NH₃⁹⁺ as an even chain: a lower bound from the local energy, built term by term

An electron moves around these fixed nuclei, with positions (x, y, z) in bohr:
  1: charge 7 at (0, 0, −0.01)
  2: charge 1 at (0, 0, 0.59)
  3: charge 1 at (0, 0, 1.19)
  4: charge 1 at (0, 0, 1.79)
E is the ground-state energy. In atomic units, without the constant repulsion between the nuclei, H = −∇²/2 + V, where V is the sum over the nuclei of −(charge)/(distance from the nucleus). Write Δ for ∇².
A variational calculation with many Gaussians gives E ≈ −27.569 (computed). The task is to prove a lower bound without a basis set.

Terms that are alike share a coefficient, and are written as sums:
  Σ_A is over nucleus 1
  Σ_B is over nucleus 2
  Σ_C is over nucleus 3
  Σ_D is over nucleus 4
  Σ_K is over the pair (1, 2), 0.60 apart
  Σ_L is over the pair (2, 3), 0.60 apart
  Σ_M is over the pair (3, 4), 0.60 apart
Inside a sum, a is the electron's distance from the first nucleus and b from the second. So |∇a| = 1 and Δa = 2/a, and c = ∇a·∇b is the cosine of the angle between the directions to the two nuclei. Also r² = x² + y² + z².

The local energy of φ = exp(−S) is
  W = Hφ/φ = V + ΔS/2 − |∇S|²/2.
For any state ψ, integration by parts gives ⟨ψ|H − W|ψ⟩ = ∫|∇ψ − ψ∇φ/φ|²/2 ≥ 0, so E ≥ inf W (Barta's inequality). Here S must be finite inside the region. It may have cusps, but no kink across a surface, which would add a delta function to W. W is concave in the coefficients of S, so optimizing them is a convex problem with one constraint for each configuration, and only a few constraints are active. Adding a multiple of f to S changes W at the rate Δf/2 − ∇S·∇f. It can raise the best bound by at most its coefficient times the sum of these rates, weighted by the active constraints' Lagrange multipliers. Limits are for ε → 0⁺. Where W diverges, the constraint is that its leading coefficient is not negative, and the rates are those of that coefficient. The rates use the printed coefficients. Multipliers and optimized values are only computed. The multipliers add up to 1, apart from those where W diverges, and negligible ones are left out. “Proved” means that W ≥ the bound was verified for all configurations by interval arithmetic on boxes, with 1/r as a coordinate far away, and with each pole bounded through its coefficient. Proved bounds are rounded down, and the gaps and their percentages come from the bounds and E as printed.

Start with S = α Σ_A(a) + β Σ_B(a) + γ Σ_C(a) + δ Σ_D(a), a product of orbitals on all the nuclei. W's poles at the nuclei must not be negative, so α ≥ 7, β ≥ 1, γ ≥ 1 and δ ≥ 1. But far away all the ∇a are parallel, so |∇S|² tends to at least 100, and the best bound is only −50. S needs each cusp only near its own nucleus.

Each new term comes from a scan of simple ones, with additive constants sized from the variational calculation. Every candidate in turn is added, with all the coefficients roughly optimized, and one is picked by how close its bound comes to the computed E, with a penalty for a long formula. The other candidates shown are sampled afterwards, favouring those that gain, but leaving out any that beat it or nearly tie. Pairs of the candidates shown are tried too, though some may be skipped. A pair is kept only if it looks clearly better than those tried that include the term picked and have no tiny coefficient. These tries are reported only when they are adopted.

Round 1. About 290 candidates are tried for a term ηf, including these:
  f = Σ_M(ab/(0.05 + a + b)), Δf = Σ_M(2a/(b(0.05 + a + b)) + 2b/(a(0.05 + a + b)) + 2c/(0.05 + a + b) − 2a(2 + c)/(0.05 + a + b)² − 2b(2 + c)/(0.05 + a + b)² + 4ab(1 + c)/(0.05 + a + b)³).
  f = Σ_K(ln(0.1 + (a − b)²)), Δf = Σ_K(4(a − b)/(a(0.1 + (a − b)²)) − 4(a − b)/(b(0.1 + (a − b)²)) + 4(1 − c)/(0.1 + (a − b)²) + 8(a − b)²(c − 1)/(0.1 + (a − b)²)²).
  f = Σ_L((a − b)²), Δf = Σ_L(12 − 4a/b − 4b/a − 4c).
  f = ln(Σ_A(exp(−15a)) + Σ_B(exp(−15a)) + Σ_C(exp(−15a)) + 0.7 Σ_D(exp(−15a))).
  f = ln(10 Σ_A(exp(−4a)) + Σ_B(exp(−4a)) + Σ_C(exp(−4a)) + Σ_D(exp(−4a))).
With all the coefficients optimized again:
  f | best η | bound
  Σ_M(ab/(0.05 + a + b)) | 9.4 | −38.85
  Σ_K(ln(0.1 + (a − b)²)) | −0.41 | −33.91
  Σ_L((a − b)²) | −0.77 | −35.76
  ln(Σ_A(exp(−15a)) + Σ_B(exp(−15a)) + Σ_C(exp(−15a)) + 0.7 Σ_D(exp(−15a))) | −0.068 | −29.47
  ln(10 Σ_A(exp(−4a)) + Σ_B(exp(−4a)) + Σ_C(exp(−4a)) + Σ_D(exp(−4a))) | −0.82 | −27.72
Keep ln(10 Σ_A(exp(−4a)) + Σ_B(exp(−4a)) + Σ_C(exp(−4a)) + Σ_D(exp(−4a))), so that S = α Σ_A(a) + β Σ_B(a) + γ Σ_C(a) + δ Σ_D(a) + η ln(10 Σ_A(exp(−4a)) + Σ_B(exp(−4a)) + Σ_C(exp(−4a)) + Σ_D(exp(−4a))).
With η = −0.8, δ = −0.7, γ = 0.96, β = −0.194 and α = 3.852, E ≥ −27.727 is proved, which leaves a gap of 0.16 to the computed E.
At the optimum, the active constraints are:
  (1) (0.23, 0, 0.11), 0.26 from nucleus 1: multiplier 0.55
  (2) (0, 0, −0.088), 0.078 from nucleus 1: multiplier 0.33
  (3) (0, 0, 0.2), 0.21 from nucleus 1: multiplier 0.1
  (4) (0.91, 0, 0.42), 0.93 from nucleus 2: multiplier 0.02

Round 2. About 290 candidates are tried for a term ζf, including these:
  f = z/√(0.03 + r²), Δf = 3r²z/((0.03 + r²)²√(0.03 + r²)) − 5z/((0.03 + r²)√(0.03 + r²)).
  f = z/(0.03 + r²), Δf = 8r²z/(0.03 + r²)³ − 10z/(0.03 + r²)².
  f = Σ_M(a/(a + b)), Δf = Σ_M(2/(a(a + b)) − 2(2 + c)/(a + b)² − 2a/(b(a + b)²) + 4a(1 + c)/(a + b)³).
One more from the sample is left out, because its weighted sum of rates is unreliable.
With all the coefficients optimized again:
  f | rates at (1), (2), (3), (4) | weighted sum | best ζ | bound
  z/√(0.03 + r²) | −8.8, 55, −29, −0.18 | 10 | 0.013 | −27.618
  z/(0.03 + r²) | −17, 370, −97, 2.6 | 100 | 0.0013 | −27.624
  Σ_M(a/(a + b)) | 0.116, −0.388, 0.678, −0.419 | −0.0048 | −1.5 | −27.717
Keep z/√(0.03 + r²), so that S = α Σ_A(a) + β Σ_B(a) + γ Σ_C(a) + δ Σ_D(a) + η ln(10 Σ_A(exp(−4a)) + Σ_B(exp(−4a)) + Σ_C(exp(−4a)) + Σ_D(exp(−4a))) + ζz/√(0.03 + r²).
With ζ = 0.013, η = −0.51, δ = −0.1, γ = 0.249, β = −0.0081 and α = 4.984, E ≥ −27.62 is proved, which leaves a gap of 0.051.

In all, S = 4.984 Σ_A(a) − 0.0081 Σ_B(a) + 0.249 Σ_C(a) − 0.1 Σ_D(a) − 0.51 ln(10 Σ_A(exp(−4a)) + Σ_B(exp(−4a)) + Σ_C(exp(−4a)) + Σ_D(exp(−4a))) + 0.013z/√(0.03 + r²)
gives E ≥ −27.62. The gap is 0.18% of the binding energy, −E.